Lowest level of an octomino with free, attractive and repulsive walls

· · A · ·
· B C · ·
D E F G H

In the union of these 8 unit squares, a particle has the energy ∫|∇ψ|² + ∮αψ², so that ∂ψ/∂n + αψ = 0 on the boundary. Here α = 3 along the top of GH; α = −1 along the left of D and the top of B; and α = 0 (free, or Neumann) on every other wall. Bound the lowest eigenvalue λ, in the continuum, and decide its sign. How does λ respond to a change of one wall?

Bounds are rounded outwards (lower ones down, upper ones up). Gaps come from the printed numbers.

A constant ψ gives λ ≤ (3×2 − 1×2)/8 = 1/2. Along a straight run of squares, the energy per unit probability is at least the lowest level of an interval with the same length and end coefficients.

direction | runs | length | α at the ends | level ≥
along x | A | 1 | 0, 0 | 0
along x | BC | 2 | 0, 0 | 0
along x | DEFGH | 5 | −1, 0 | −1.001
along y | ACF | 3 | 0, 0 | 0
along y | BE | 2 | −1, 0 | −1.067
along y | D | 1 | 0, 0 | 0
along y | G, H | 1 | 0, 3 | 1.421

No square's two runs are cheaper than E's, so slicing gives λ ≥ −2.068.

From above, try a piecewise bilinear ψ with these corner values:

 ·  ·  1  1  ·  ·
 ·  4  2  1  ·  ·
17  5  2  1  0  0
17  6  2  1  0  0

Summed over A to H, ∫|∇ψ|² = (4 + 40 + 6 + 796 + 76 + 6 + 6 + 0)/6 = 467/3 and ∫ψ² = (58 + 400 + 84 + 4954 + 544 + 84 + 12 + 0)/36 = 1534/9. The integral of ψ² is 895/3 where α = −1 and 1/3 where α = 3. So λ ≤ −1275/1534 ≤ −0.8311.

Hersch's method gives each shared edge its own number p, and adds p∫ψ² over that edge to the energy on one side and −p∫ψ² on the other, which changes nothing in total. Each square then separates into intervals with these Robin coefficients at their ends (α at walls), and λ is at least the lowest square's level. The table gives each interval's two coefficients and its ground state, with rounded constants and coordinates measured within the square, and adds up the exact levels, each rounded down.

square | x ends: ground state | y ends: ground state | level ≥
A | (0, 0): 1 | (−0.73, 0): cosh(0.973(1−y)) | −0.948
B | (0, 1.21): cos(0.920x) | (−0.49, −1): cosh(1.34y − 0.38) | 0.847 − 1.804 = −0.957
C | (−1.21, 0): cosh(1.38(1−x)) | (0.33, 0.73): cos(0.972y − 0.33) | −1.892 + 0.944 = −0.948
D | (−1, 1.14): sinh(0.979(1−x) + 1.3) | (0, 0): 1 | −0.958
E | (−1.14, 0.88): cosh(1.17(1−x) + 0.98) | (0, 0.49): cos(0.648y) | −1.373 + 0.419 = −0.954
F | (−0.88, 1.53): sinh(0.759(1−x) + 0.54) | (0, −0.33): cosh(0.608y) | −0.577 − 0.370 = −0.947
G | (−1.53, 1.4): cosh(1.54(1−x) + 1.5) | (0, 3): cos(1.19y) | −2.362 + 1.421 = −0.941
H | (−1.4, 0): cosh(1.54(1−x)) | (0, 3): cos(1.19y) | −2.360 + 1.421 = −0.939

Hence λ ≥ −0.958, set by D. Subdividing tightens this. Each row below uses the optimal p on its grid for the lower bound, and Rayleigh–Ritz with piecewise biquadratic functions for the upper one. The best trial state's kinetic energy is 1.06. Graded parts grow as 1:3:5:… from both ends.

parts per side | numbers p | functions | lower | upper | gap/kinetic energy | time
1 | 8 | 49 | −0.957 | −0.933 | 2.3% | 10 ms
2 equal | 48 | 161 | −0.950 | −0.938 | 1.1% | 20 ms
4 graded | 224 | 577 | −0.9436 | −0.9404 | 0.30% | 40 ms
8 graded | 960 | 2177 | −0.94166 | −0.94084 | 0.077% | 0.1 s
16 graded | 3968 | 8449 | −0.94112 | −0.94090 | 0.021% | 0.4 s

The attraction pulls λ below zero, which the bilinear trial state is the first to prove.

With a single wall changed, the same two methods give these enclosures of λ, for seven of the ten walls.

wall | α | lower | upper
top of GH | 3 → 0 | −0.9446 | −0.9441
left of D | −1 → 0 | −0.3232 | −0.3219
top of B | −1 → 0 | −0.9005 | −0.9000
left of A | 0 → ∞ | −0.9224 | −0.9199
left of B | 0 → ∞ | −0.777 | −0.756
top of A | 0 → ∞ | −0.9361 | −0.9357
right of AC | 0 → ∞ | −0.9258 | −0.9253